Gap of an XYZ ferromagnet at its factorizing field on the anisotropic triangular lattice

Spins ½ sit on the anisotropic triangular lattice (each site has 4 slanted bonds and 2 horizontal bonds). H sums a term h over the bonds: P + 2Q on slanted bonds and (1/2)P + (1/2)Q on horizontal bonds, where P projects on 3|↑↑⟩ − 4|↓↓⟩ and Q on the singlet. Bound the least nonzero level Δ in the limit of large tori.

All bounds are rounded outwards (lower ones down, upper ones up). The percentage width comes from the printed bounds.

In Pauli matrices, h = 3/4 − (37/50)XX′ − (13/50)YY′ − (1/4)ZZ′ − (7/100)(Z + Z′) on slanted bonds and h = 1/4 − (49/200)XX′ − (1/200)YY′ − (7/200)(Z + Z′) on horizontal bonds. The two uniform products of |↑⟩ ± (√3/2)|↓⟩ have zero energy, and overlap by 1/7 per site.

Upper bounds. Call one ground state's spin 0 and the orthogonal spin 1. Then h on slanted bonds gives 01 the energy 37/25 and 11 the energy 1/25, with amplitude −13/25 for 01 ↔ 10 and −2√3/25 for 01 ↔ 11; h on horizontal bonds gives 01 the energy 49/100 and 11 the energy 1/50, with amplitude −1/100 for 01 ↔ 10 and −√3/25 for 01 ↔ 11. Waves of a few flips become orthogonal to both ground states on large tori. One flip spread evenly over all sites costs 4 × 24/25 + 2 × 12/25 = 24/5. The normalized uniform waves of one flip, two on slanted bonds and two on horizontal bonds have the matrix [[24/5,−4√6/25,−2√3/25], [−4√6/25,543/50,−26√2/25], [−2√3/25,−26√2/25,321/25]], whose lowest level gives Δ ≤ 4.768. Bloch waves of all configurations within 1, 2 moves of one flip (4, 21 per cell, 0.02 s) give 4.768, 4.765, and 99.3% of the best one's weight is on single flips. Allowing up to 5 moves gains nothing in the first 4 digits.

Lower bounds come from H² ≥ γH. In H², products of disjoint bonds are ≥ 0, and adjacent ones obey {h,h′} ≥ −c(h + h′), with c set by the worse parity sector of three spins:
horizontal then horizontal, on ↑↑↑, ↓↓↑, ↓↑↓, ↑↓↓: h + h′ = [[36,−24,0,−24], [−24,57,−25,0], [0,−25,50,−25], [−24,0,−25,57]]/100, {h,h′} = [[648,−1032,1200,−1032], [−1032,1600,−1425,1201], [1200,−1425,1250,−1425], [−1032,1201,−1425,1600]]/10000, c = 7/100
horizontal then slanted, on ↓↑↑, ↑↓↑, ↑↑↓, ↓↓↓: h + h′ = [[61,−25,0,−48], [−25,125,−100,0], [0,−100,118,−24], [−48,0,−24,96]]/100, {h,h′} = [[450,−850,913,−684], [−850,1250,−1075,900], [913,−1075,900,−984], [−684,900,−984,1024]]/2500, c = 0.1379 ≤ 0.138
slanted then slanted, on ↓↑↑, ↑↓↑, ↑↑↓, ↓↓↓: h + h′ = [[34,−25,0,−12], [−25,50,−25,0], [0,−25,34,−12], [−12,0,−12,32]]/25, {h,h′} = [[450,−850,769,−492], [−850,1250,−850,600], [769,−850,450,−492], [−492,600,−492,512]]/625, c = 319/850
Also h ≤ h² ≤ 2h on slanted bonds and h² = (1/2)h on horizontal bonds. So the weakest bonds, the slanted ones, are left with γ = 1 − 6 × 319/850 − 4 × 0.138 ≈ −1.8, which proves nothing.

Knabe's argument squares the star of bonds at each site, which counts each adjacent pair once and each h² twice. The star of 6 has gap ≥ 0.488. Then the weakest bonds, the slanted ones, are left with γ = 0.488 + 0.488 − 2 ≈ −1.0, which proves nothing.
The triangles of bonds have gap ≥ 1.403 (a root of 1250x² − 6075x + 6063). Square each instead, correct the count of h², and pay c for the adjacent pairs left over. Then the weakest bonds, the slanted ones, are left with γ = 2 × 1.403 − 2 − 4 × 319/850 − 2 × 0.138 ≈ −0.97, which proves nothing.

A semidefinite program instead splits H² − γH, sharing out its nearby products and each P and Q among clusters so that every cluster's operator is ≥ 0:
clusters added | shapes so far | unknown weights | Δ ≥ | seconds
three connected sites | 5 | 14 | 0.953 | 0.04
a site with its neighbours and all their mutual bonds | 6 | 43 | 4.690 | 0.3
all connected sets of 4 | 22 | 183 | 4.690 | 0.5
all connected sets of 5 | 77 | 1054 | 4.746 | 3
Without the products of disjoint bonds, the last row would give 2.29.

So 4.746 ≤ Δ ≤ 4.765, a width of 0.40% of the upper bound.